Ground-state bootstrap of a soft mode with three components

On the whole of ℝ³, with ħ = 1, H = ½(p_x² + p_y² + p_z²) + V and
  V = −(x² + y² + z²) + (x² + y² + z²)² + (x²y² + x²z² + y²z²) + 0.25xy + 0.25xyz.
Bound the ground energy E₀ on both sides.

Bounds, including derived ones, are rounded outwards (lower ones down, upper ones up). Widths and growth factors come from the printed numbers, and keep two significant digits.

Expanded, V = x⁴ + 3x²y² + 3x²z² + y⁴ + 3y²z² + z⁴ + 0.25xyz − x² + 0.25xy − y² − z². The ground state is invariant under (x, y) → (−x, −y) and (x, y) → (y, x). The partial derivatives of V are
  V_x = 4x³ + 6xy² + 6xz² + 0.25yz − 2x + 0.25y
  V_y = 6x²y + 4y³ + 6yz² + 0.25xz + 0.25x − 2y
  V_z = 6x²z + 6y²z + 4z³ + 0.25xy − 2z
Stationarity, ⟨[H, O]⟩ = 0, gives
  O = xp_x: ⟨p_x²⟩ = 4⟨x⁴⟩ + 6⟨x²y²⟩ + 6⟨x²z²⟩ + 0.25⟨xyz⟩ − 2⟨x²⟩ + 0.25⟨xy⟩
  O = zp_z: ⟨p_z²⟩ = 6⟨x²z²⟩ + 6⟨y²z²⟩ + 4⟨z⁴⟩ + 0.25⟨xyz⟩ − 2⟨z²⟩
  O = p_z: 6⟨x²z⟩ + 6⟨y²z⟩ + 4⟨z³⟩ + 0.25⟨xy⟩ − 2⟨z⟩ = 0
So E₀ = ⟨ε⟩, with ε = 3x⁴ + 9x²y² + 9x²z² + 3y⁴ + 9y²z² + 3z⁴ + 0.625xyz − 2x² + 0.5xy − 2y² − 2z².

Every state has ⟨O†O⟩ ≥ 0, and the ground state also has ⟨O†[H, O]⟩ ≥ 0, as O cannot lower its energy. For O = ∂_x + W, with a polynomial W, these are ⟨P⟩ ≥ 0 and ⟨N⟩ ≥ 0, where
  P = xV_x + W² − W_x, N = ½V_xx − 2WV_x + 0.5|∇W|², and likewise in the other variables.

From below:
  O = ∂_x + 1.5x + 0.1y: P₁ = 4x⁴ + 6x²y² + 6x²z² + 0.25xyz + 0.25x² + 0.55xy + 0.01y² − 1.5
  O = ∂_y + 0.1x + 1.5y: P₂ = 6x²y² + 4y⁴ + 6y²z² + 0.25xyz + 0.01x² + 0.55xy + 0.25y² − 1.5
  O = ∂_z + 1.5z + 0.1xy: P₃ = 0.01x²y² + 6x²z² + 6y²z² + 4z⁴ + 0.55xyz + 0.25z² − 1.5
  ε − 0.5P₁ − 0.5P₂ − 0.5P₃ = x⁴ + 2.995x²y² + 3x²z² + y⁴ + 3y²z² + z⁴ + 0.1xyz − 2.13x² − 0.05xy − 2.13y² − 2.125z² + 2.25
This equals 1.09 + Σ vᵀGv, where the positive pivots of G's Gaussian elimination show that it is a sum of squares:
  v = (z², y², xy, x², z, 1), G = [1, 0.995, 0.023, 0.995, 0, −1.07; 0.995, 1, 0, 0.992, 0, −1.065; 0.023, 0, 1.011, 0, 0.05, −0.025; 0.995, 0.992, 0, 1, 0, −1.065; 0, 0, 0.05, 0, 0.015, 0; −1.07, −1.065, −0.025, −1.065, 0, 1.16], pivots ≈ 1.0, 0.010, 0.96, 0.0092, 0.012, 0.015
  v = (yz, xz), G = [1.01, −0.023; −0.023, 1.01], pivots ≈ 1.0, 1.0
Hence E₀ ≥ 1.09.

From above:
  O = ∂_x + 2.9x: N₄ = −23.2x⁴ − 34.8x²y² − 34.8x²z² − 1.45xyz + 17.6x² − 1.45xy + 3y² + 3z² + 3.205
  O = ∂_y + 2.9y: N₅ = −34.8x²y² − 23.2y⁴ − 34.8y²z² − 1.45xyz + 3x² − 1.45xy + 17.6y² + 3z² + 3.205
  O = ∂_z + 2.9z: N₆ = −34.8x²z² − 34.8y²z² − 23.2z⁴ − 1.45xyz + 3x² + 3y² + 17.6z² + 3.205
  −ε − 0.16N₄ − 0.16N₅ − 0.16N₆ = 0.712x⁴ + 2.136x²y² + 2.136x²z² + 0.712y⁴ + 2.136y²z² + 0.712z⁴ + 0.071xyz − 1.776x² − 0.036xy − 1.776y² − 1.776z² − 1.5384
This equals −2.68 + Σ vᵀGv:
  v = (z², y², xy, x², z, 1), G = [0.712, 0.708, 0.01, 0.708, 0, −0.89; 0.708, 0.712, 0, 0.71, 0, −0.888; 0.01, 0, 0.716, 0, 0.0355, −0.018; 0.708, 0.71, 0, 0.712, 0, −0.888; 0, 0, 0.0355, 0, 0.004, 0; −0.89, −0.888, −0.018, −0.888, 0, 1.1416], pivots ≈ 0.71, 0.0080, 0.70, 0.0035, 0.0022, 0.028
  v = (yz, xz), G = [0.72, −0.01; −0.01, 0.72], pivots ≈ 0.72, 0.72
Hence E₀ ≤ 2.68.

Give weight 1 to x, y and z and weight 2 to each momentum. Both conditions, for all O up to a total weight, and stationarity, for products of two such O, form a semidefinite program in the moments. Its least and greatest ⟨H⟩ bound E₀, and its duals are checked exactly. The width between the bounds is relative to the zero-point energy, E₀ − min V ≈ 2.08.

constraints | free moments | lower | upper | width | seconds
⟨V⟩ with position moments only | 13 | −0.2662 | none | — | 0.03
weight 2, without ⟨O†[H, O]⟩ ≥ 0 | 12 | 1.12 | none | — | 0.04
weight 2 (13 operators) | 17 | 1.12 | 2.64 | 0.73 | 0.06
weight 3 (32 operators) | 45 | 1.8048 | 1.93 | 0.060 | 0.2
weight 4 (71 operators) | 85 | 1.813219 | 1.8157 | 0.0012 | 1
weight 5 (140 operators) | 165 | 1.81328446 | 1.8132885 | 1.9×10⁻⁶ | 11

Trial states give E₀ ≤ 1.850 (Hartree product) and E₀ ≤ 1.81328464 (24 oscillator states a variable). The bootstrap's upper bound passes the first at weight 4.

With constraints left out at weight 4, each bound's distance from the opposite end of the best interval, [1.81328446, 1.81328464], grows by the factor in brackets:

restriction | lower | upper
momenta appear in no product | 1.790 (×350) | 2.59 (×320)
no product of two momenta | 1.81282 (×7.1) | 1.8158 (×1.0)
no O above weight 2 mixes variables | 1.55 (×4000) | 2.29 (×200)
no O above weight 2 mixes three variables | 1.813209 (×1.2) | 1.8183 (×2.1)
⟨O†O⟩ only to weight 3 | 1.8060 (×110) | 1.851 (×16)

The same constraints bound other means. The further columns are uncertified.

mean of | certified at weight 4 | a loose optimum at weight 2, without ⟨O†[H, O]⟩ ≥ 0 | Hartree product state
z | [−0.0004, 0.0011] | 0.00065 | 0 within 10⁻⁴
x² | [0.2620, 0.2633] | 0.34 | 0.26
z² | [0.2616, 0.2632] | 0.34 | 0.26
xy | [−0.0079, −0.0066] | −0.016 | 0 within 10⁻⁴
y²z² | [0.06124, 0.06177] | 0 within 10⁻⁴ | 0.065
x⁴ | [0.1916, 0.1933] | 0.35 | 0.18
p_x² | [0.9812, 0.9825] | 0.73 | 0.99

The covariance of x and y is in [−0.0079, −0.0066], so they are anticorrelated. O = x − y + 0.01xz − 0.01yz − 0.07x³ + 0.1x²y − 0.1xy² − 0.1xz² + 0.07y³ + 0.1yz² has zero mean, ⟨O[H, O]⟩ ≤ 0.8067 and ⟨O²⟩ ≥ 0.4382, so E₁ − E₀ ≤ 1.841 (diagonalization gives 1.828). The harmonic approximation min V + ½Σω, with min V ≈ −0.266 and ω ≈ 0.77, 1.03, 2.08, gives 1.674, which is provably too low.